Four bosons in a tilted box with two barriers, in one dimension

Four bosons (ħ = m = 1) move in the continuum between hard walls at x = ±5, in the potential v(x) = 4χ[−2, −1] + 0.5x + 0.5χ[1.25, 1.75], where χ is 1 on its interval and 0 elsewhere. They have the Rydberg-dressed repulsion w(r) = 0.5/[1 + r⁶]. E is the lowest level, and E′ the second level.

Bounds, including those on one-particle levels, are rounded outwards (lower ones down, upper ones up). Gaps come from the printed numbers.

The lowest one-particle levels are:
orbital | free wavenumber | energy to first order in v | certified at least
1 | (1/10)π | 0.049 + 0.671 | −1.290
2 | (1/5)π | 0.197 + 0.548 | 0.097
3 | (3/10)π | 0.444 + 0.076 | 0.506
4 | (2/5)π | 0.790 + 0.689 | 1.444
5 | (1/2)π | 1.234 + 0.425 | 2.042
6 | (3/5)π | 1.777 + 0.244 | 2.235
Dropping w gives E ≥ −4 × 1.290 = −5.160.

A preliminary trial state gives E ≤ −2.98. Bazley's inequality w ≥ P[P(w + c)⁻¹P]⁻¹P − c holds for any projection P and shift c > 0. If P keeps the orbital products with energy under the cutoff −2.98 + 6c, all others stay at or above −2.98, and a finite matrix gives the bound. Projected singly, the pairs in the orbitals (1,1,1,1), even or odd under exchange, would trade means for harmonic means:
pair | number | ⟨w⟩ | 1/⟨1/(w + 0.2)⟩ − 0.2
(1,1) even | 6 | 0.380 | 0.303
First order is about −5.160 + 6 × 0.380 ≈ −2.880. The cutoff −1.78 keeps seven states and gives −3.102. The best trial state's main configurations in the first eight orbitals have these uncertified weights.
orbitals | energy | in that matrix's lowest state | in the best trial state
(1,1,1,1) | −4 × 1.290 = −5.160 | 0.9678 | 0.9565
(1,1,1,2) | −3 × 1.290 + 0.097 = −3.773 | 0.0168 | 0.0163
(1,1,2,2) | −2 × 1.290 + 2 × 0.097 = −2.386 | 0.0121 | 0.0103
(1,1,1,6) | −3 × 1.290 + 2.235 = −1.635 | left out | 0.0093
(1,1,1,5) | −3 × 1.290 + 2.042 = −1.828 | 0.0023 | 0.0055
(1,1,1,3) | −3 × 1.290 + 0.506 = −3.364 | 0.0005 | 0.0007
(1,1,1,4) | −3 × 1.290 + 1.444 = −2.426 | 0.0002 | 0.0004
all others | – | 0.0003 | 0.0010

Rayleigh–Ritz gives upper bounds, and gaps are relative to w's effect, 2.18.
c | cutoff | states | lower | upper | gap | time
0.2 | −1.78 | 7 | −3.11 | −2.94 | 7.8% | 50 ms
0.5 | 0.02 | 18 | −3.017 | −2.980 | 1.7% | 20 ms
1 | 3.02 | 74 | −2.9901 | −2.9820 | 0.37% | 40 ms
2 | 9.02 | 436 | −2.9861 | −2.9823 | 0.17% | 0.30 s
3 | 15.02 | 1213 | −2.9844 | −2.9825 | 0.087% | 1.5 s
So −2.9844 ≤ E ≤ −2.9825. The trial state has ⟨Σw⟩ ≈ 2.07 and largest natural occupations 3.974, 0.025, 0.001, under 0.001.

The same method encloses the other states.
state | bound without w | main orbitals and weight | lower | upper | minus E
second level | −3.773 | (1,1,1,3), 97% | −2.2613 | −2.2602 | [0.7212, 0.7242]
third level | −3.364 | (1,1,1,2), 88% | −1.5120 | −1.5101 | [1.4705, 1.4743]

Other repulsions give:
w | E | E′ − E
0.05/[1 + r⁶] | [−4.93236, −4.93224] | [1.39228, 1.39262]
0.125/[1 + r⁶] | [−4.59570, −4.59537] | [1.39589, 1.39664]
0.25/[1 + r⁶] | [−4.0453, −4.0441] | [1.23386, 1.23573]
0.75/[1 + r⁶] | [−1.9869, −1.9795] | [0.2414, 0.2532]